Temple's bound for an excited level of H₄³⁺ as a piece of the face-centred cubic lattice

Nuclei 1–4, each of charge 1, are fixed at (0,1,0), (1,0,0), (2,0,1) and (3,1,1), in units of 3/√2. An electron in ℝ³, at distances r₁, …, r₄ from them, has H = −½Δ − 1/r₁ − 1/r₂ − 1/r₃ − 1/r₄ in atomic units. We enclose the lowest level E that transforms like x under C₂, about the centroid, from a trial function's mean ⟨H⟩ and variance σ².

Bounds are rounded outwards (lower ones down, upper ones up), and gaps come from the printed numbers. Each basis's ⟨H⟩ and Eckart's numerator are rounded up, and ρ and Eckart's denominator down.

The point group C₂ makes the sites within {1,4} and {2,3} equivalent. The distances, which the sums use unrounded, are
site | to 1 | to 2 | to 3 | to 4 | others' charge/distance, summed
1 | 0 | 3 | 5.20 | 6.71 | 0.675
2 | 3 | 0 | 3 | 5.20 | 0.859

All trial functions below have E's symmetry. If ρ is at most the next level of that symmetry, then ⟨(H−E)(H−ρ)⟩ ≥ 0, so E ≥ ⟨H⟩ − σ²/(ρ − ⟨H⟩) once ⟨H⟩ < ρ. Birman–Schwinger with N Sturmian shells on each of the 4 sites and a bounded tail certifies these floors under the first three such levels:
N | lowest | second | third | time
2 | −2.02 | −1.97 | −1.23 | 10 ms
4 | −1.44 | −1.30 | −0.871 | 20 ms
6 | −1.34 | −1.14 | −0.842 | 50 ms
8 | −1.32 | −1.10 | −0.837 | 0.1 s
12 | −1.300 | −1.073 | −0.8337 | 2.2 s
So take ρ = −1.08.

As a first trial function u, add up
e^(−0.12rᵢ²) + 6e^(−0.6rᵢ²) + 4e^(−4rᵢ²) for i = 1, and its negative for i = 4;
3e^(−0.12rᵢ²) + 10e^(−0.6rᵢ²) + 6e^(−4rᵢ²) for i = 2, and its negative for i = 3.
With T = −½Δ and V = T − H, normalized u has ⟨T⟩ = 0.623, ⟨V⟩ = 1.890, ‖Tu‖² = 1.245, 2⟨Tu,Vu⟩ = 4.030 and ⟨V²⟩ = 4.676. So ⟨H⟩ is in [−1.267, −1.266] and σ² = ‖Hu‖² − ⟨H⟩² ≈ 1.245 − 4.030 + 4.676 − 1.605, from unrounded integrals, is at most 0.287, which gives E ≥ −1.267 − 0.287/0.186 ≥ −2.82.

Now give each site Gaussians with exponents 0.012×2.5ʲ, j = 0–32 for s, 0–16 for p, 0–7 for d and 2–5 for f, and keep their combinations of that symmetry; the interval integrals take 3.7 s. Temple uses the Ritz vector, and Lehmann's bound is Temple's maximized over the basis, which grows in j or in angular momentum, whichever gives the smaller σ². The split is the percentage of σ² within 0.1 of a site, from 0.1 to 1, and beyond 1 (uncertified).
basis | size | ⟨H⟩ | σ² ≤ | split | Temple | Lehmann | its gap/(−E)
s, j≤4 | 10 | −1.237 | 0.338 | 36/53/11 | −3.39 | −3.09 | 143%
s, j≤7 | 16 | −1.279 | 0.212 | 81/14/5 | −2.35 | −2.15 | 67%
s, j≤11 | 24 | −1.280 | 0.0514 | 74/6/20 | −1.54 | −1.53 | 19%
s, j≤16 | 34 | −1.2807 | 0.0170 | 24/16/60 | −1.366 | −1.359 | 6.0%
sp, j≤16 | 136 | −1.2940 | 0.00523 | 73/6/21 | −1.319 | −1.318 | 1.9%
sp, j≤21 | 146 | −1.29409 | 0.00185 | 26/16/58 | −1.3028 | −1.3014 | 0.56%
spd, j≤21 | 226 | −1.29459 | 0.000483 | 83/4/13 | −1.2969 | −1.2968 | 0.17%
spd, j≤26 | 236 | −1.294597 | 0.000127 | 36/13/51 | −1.29519 | −1.29510 | 0.039%
spdf, j≤26 | 292 | −1.294612 | 5.19×10⁻⁵ | 77/5/18 | −1.29486 | −1.29484 | 0.018%
spdf, j≤32 | 304 | −1.2946121 | 1.52×10⁻⁵ | 22/17/61 | −1.294683 | −1.294669 | 0.0044%
In the last row Temple's bound is 1.52×10⁻⁵/0.215 ≈ 7.1×10⁻⁵ under ⟨H⟩, and beats the Sturmian floor −1.300.

Raising the top exponent from 7.3 to 286 divides σ² by 4.1 and lifts Temple's bound by 0.81, while the unrounded ⟨H⟩ moves by 0.001. A missing cusp costs variance in proportion to (charge × ψ)² at the site. The best ψ has |ψ| = 0.24 at {1,4} and |ψ| = 0.35 at {2,3}, which, counting every site, predicts shares of 32% and 68%; within 0.1 of the sites, the row spd, j≤21 has 32% and 68%.

Leaving out some of the 304 functions moves the two unrounded bounds as follows:
left out | ⟨H⟩ rises by | Lehmann falls by
j>11 | 4.9×10⁻⁶ | 0.16
exponents up to 0.03 | 7.0×10⁻⁸ | 1.1×10⁻⁶
p | 0.0015 | 0.013
d | 0.00040 | 0.0041
f | 1.4×10⁻⁵ | 0.00026
those on {1,4} | 0.025 | 0.018
those on {2,3} | 0.059 | 0.052

The second level's floor from N = 4, −1.30, is under E itself and can't serve as ρ. With ρ = −1.14 from N = 6, Temple's last gap would be 9.8×10⁻⁵ in place of 7.1×10⁻⁵. Lehmann's method with two levels under ρ = −0.834 gives E ≥ −1.294639. Its floor for the second level of this symmetry, with the second Ritz value, puts that level in [−1.063348, −1.063304], which is [0.231264, 0.231335] above E. By Eckart's inequality, at most (⟨H⟩ − E)/(ρ − E) ≤ 2.7×10⁻⁵/0.214 ≤ 0.00013 of the last Ritz vector's squared norm lies outside the true state. Altogether −1.294639 ≤ E ≤ −1.2946121.